A ±J spin glass on the square lattice, repeating every 16 sites

The infinite square lattice consists of the integer points (x, y), with metric R² = x² + y². Spins σ = ±1 have H = −Σ J σσ′, with bonds on the pairs at R² = 1. The couplings have periods (4,0) and (0,4). Counting x from 0 along each row, the rows y = 0 to 3 of a cell are abcd, efgh, ijkl, mnop. Two letters name a bond, which may cross into the next cell. Unless listed, J = 1.

Sample 1: J = −1 on ab, ei, fg, hl, ij, im, kl, mn, op.
Sample 2: J = −1 on am, bc, bf, co, dp, fg, il, im, jn, kl, mn, mp, no.
Sample 3: J = −1 on ab, ad, am, bc, bf, cd, co, eh, ei, ij, il, im, jk, lp.
Sample 4: J = −1 on ab, jk, no.

Bound each sample's ground-state energy per cell, E₀, over all configurations of the infinite lattice.

Per cell, E = −S + 2W, where S is the sum of the strengths |J|, and W is that sum over the broken (positive) terms. A loop with a negative product of J is frustrated: it must break a bond. If such loops are weighted so that those through each term add to at most its strength, their total weight is at most W. Those tried here repeat no letter, and loops must close in the infinite lattice.

Sample 1 has S = 32. Its shortest candidates have 4 terms (abfe, bcgf, cdpo, fgkj, ijnm, ilpm), and the best weights give W ≥ 4. Breaking bf, cd, fj, im in every cell would pay for these, but gives cghdpo no break. Allowing up to 6, 8 terms (24, 88 candidates) gives 13/3, 5.
The certificate puts weight 1 on abfe, fgkj, ijnm, adcoklpm, bcghdpon. So E₀ ≥ −32 + 2·5 = −22.
Setting σ = +1 only on a, i, l, m, p breaks ad, ae, dp, fg, im, so W = 5 and E₀ = −22. The shortest loops proved 80% of W. A ground state can break terms with spare strength only at zero density, and here these are eh, ei, hl, il.

Sample 2 has S = 32. Its shortest candidates have 4 terms (abfe, adpm, bcgf, bcon, ehli, fgkj, ghlk, ijnm, ilpm, klpo), and the best weights give W ≥ 7.
The certificate puts weight 1 on abfe, adpm, bcon, ehli, fgkj, ijnm, klpo. So E₀ ≥ −32 + 2·7 = −18.
Setting σ = +1 only on f, j, k, m, o breaks bc, dp, ef, gk, ij, il, op, so W = 7 and E₀ = −18. Strength is spare on cd, cg, dh, gh.

Sample 3 has S = 32. Its shortest candidates have 4 terms (cdhg, ehli, fgkj, ilpm, jkon, klpo), and the best weights give W ≥ 4.
The certificate puts weight 1 on cdhg, ehli, fgkj, klpo. So E₀ ≥ −32 + 2·4 = −24.
Setting σ = +1 only on b, d, i, and reversing all spins with each step of (0,4), breaks dh, eh, jk, lp, so W = 4 and E₀ = −24. Strength is spare on ab, ad, ae, am, bc, bf, bn, co, dp, ef, ij, im, jn, mn, mp, no.

Sample 4 has S = 32. Its shortest candidates have 4 terms (abfe, abnm, bcon, fgkj), and the best weights give W ≥ 3.
The certificate puts weight 1 on abfe, bcon, fgkj. So E₀ ≥ −32 + 2·3 = −26.
Setting σ = +1 on the whole cell breaks ab, jk, no, so W = 3 and E₀ = −26. Strength is spare on ad, am, cd, cg, dh, dp, eh, ei, gh, hl, ij, il, im, jn, kl, ko, lp, mn, mp, op.

All this took 0.2 s, with the cell's loops already listed.